Making a bootstrap see the offset charge of a loop of three Josephson junctions

Superconducting islands 1 and 2 and the ground, 0, are joined by the junctions 1–0 (area 2), 1–2 (area 0.5, flux phase π) and 2–0. A junction of the default area, 1, has capacitance C and Josephson energy 1, in units of e²/2C. A further capacitance C joins each of 1–0 and 2–0. H = 4(n − g)ᵀc⁻¹(n − g) + V, where c is the capacitance matrix in units of C, nⱼ = −i ∂/∂φⱼ counts Cooper pairs, with no cut-off, the offset charges are g = (0.1, 0.5), and
  V = −2 cos φ₁ − cos φ₂ + 0.5 cos(φ₁ − φ₂).
Bound the ground energy E₀.

Bounds, including those on the charging energy, ε and the shift, are rounded outwards (lower ones down, upper ones up). Gaps and percentages come from the printed numbers.

Here c = [3.5, −0.5; −0.5, 2.5], so the charging energy at g = 0 is (20n₁² + 8n₁n₂ + 28n₂²)/17. With the offsets it is (100n₁² + 40n₁n₂ + 140n₂² − 40n₁ − 144n₂ + 38)/85. With uⱼ = exp(iφⱼ), n − g has the same commutators as n, so squares alone can't prove more than the ground energy at g = 0. But charges are integers, which makes each of these products P nonnegative:
  n₁(n₁ − 1), n₂(n₂ − 1), (n₁ + n₂)(n₁ + n₂ − 1), (n₁ − n₂)(n₁ − n₂ + 1)

Subtracting
  1.2n₂(n₂ − 1)
leaves the charging energy (100n₁² + 40n₁n₂ + 38n₂² − 40n₁ − 42n₂ + 38)/85, which is at least 0.3 for all real n. Its offset can only raise the energy, so E₀ ≥ 0.3 + min ε, where ε is the local energy of any exp F under (100n₁² + 40n₁n₂ + 38n₂²)/85 + V. Take
  F = 0.8 cos φ₁ + 0.8 cos φ₂ − 0.1 cos(φ₁ − φ₂)
  ∂₁F = −0.8 sin φ₁ + 0.1 sin(φ₁ − φ₂)
  ∂₂F = −0.8 sin φ₂ − 0.1 sin(φ₁ − φ₂)
  ε = (−4465 − 8856 cos φ₁ − 4820 cos φ₂ + 3200 cos 2φ₁ + 1280 cos(φ₁ + φ₂) + 1990 cos(φ₁ − φ₂) + 1216 cos 2φ₂ − 640 cos(2φ₁ − φ₂) − 144 cos(φ₁ − 2φ₂) + 49 cos(2φ₁ − 2φ₂))/8500
A sum of squares proves ε ≥ −1.5, so E₀ ≥ −1.2. With more harmonics,
  F = 0.98 cos φ₁ + 0.97 cos φ₂ − 0.05 cos 2φ₁ − 0.02 cos(φ₁ + φ₂) − 0.1 cos(φ₁ − φ₂) − 0.04 cos 2φ₂
  ε = (−670443 − 593288 cos φ₁ − 349992 cos φ₂ + 281440 cos 2φ₁ + 145080 cos(φ₁ + φ₂) + 133552 cos(φ₁ − φ₂) + 116731 cos 2φ₂ − 98000 cos 3φ₁ − 42920 cos(2φ₁ + φ₂) − 59000 cos(2φ₁ − φ₂) − 26932 cos(φ₁ + 2φ₂) − 1780 cos(φ₁ − 2φ₂) − 29488 cos 3φ₂ + 5000 cos 4φ₁ + 2400 cos(3φ₁ + φ₂) + 8000 cos(3φ₁ − φ₂) + 1956 cos(2φ₁ + 2φ₂) + 3300 cos(2φ₁ − 2φ₂) + 928 cos(φ₁ + 3φ₂) + 1440 cos(φ₁ − 3φ₂) + 1216 cos 4φ₂)/850000
Now ε ≥ −1.39, so E₀ ≥ −1.09. On the charge states (−1, 0), (0, 0), (0, 1), (1, 0), (1, 1),
  H = [178/85, −1, 0, 0, 0; −1, 38/85, −0.5, −1, 0; 0, −0.5, 0.4, 0.25, −1; 0, −1, 0.25, 98/85, −0.5; 0, 0, −1, −0.5, 134/85],
and the vector (0.35, 1, 0.65, 0.54, 0.39) gives E₀ ≤ −0.76.

Level L imposes ⟨O†O⟩ ≥ 0 on products of up to L of V's exponentials, or up to L − 1 and one charge, and ⟨O†PO⟩ ≥ 0 on products of up to L − 1. The duals are checked exactly. The gap is the distance to the best upper bound, relative to the shift E₀(g) − E₀(0) ≈ 0.184.

L | free moments | lower bound without P | with P | gap | seconds
1 | 20 | −1.33 | −1.18 | 1.3 | 0.03
2 | 98 | −1.1438 | −0.9618 | 0.099 | 0.4
3 | 248 | −1.1307 | −0.9485 | 0.027 | 8

A trial state with all |nⱼ| ≤ 15 gives E₀ ≤ −0.9435. At g = 0, the last bound without P and a similar trial state put E₀(0) in [−1.1307, −1.1278], so the shift lies in [0.1793, 0.1872]. At level 2 the heaviest term with P is about 1.1 O†PO, with P = n₂(n₂ − 1) and O ≈ 1 − 0.1u₂ − 0.1u₂⁻¹, rounded to tenths and without any smaller terms.

kept at level 2 (selected cases) | lower bound | part of the full gain
no P | −1.1438 | 0%
only ⟨P⟩ ≥ 0 | −1.0181 | 69.1%
only single islands' P | −0.9618 | 100%
only P = n₁(n₁ − 1) | −1.1438 | 0%
only P = n₂(n₂ − 1) | −0.9618 | 100%
only P = (n₁ + n₂)(n₁ + n₂ − 1) | −1.1351 | 4.8%
everything | −0.9618 | 100%

The last optimum without P has ⟨n⟩ = g, and its least ⟨P⟩ is ⟨n₂(n₂ − 1)⟩ = −0.19, which no integer charge allows.

As the first offset varies:

g₁ | E₀, from level 2 and a trial state
0 | [−0.962, −0.945]
0.2 | [−0.960, −0.939]
0.3 | [−0.953, −0.934]
0.4 | [−0.945, −0.930]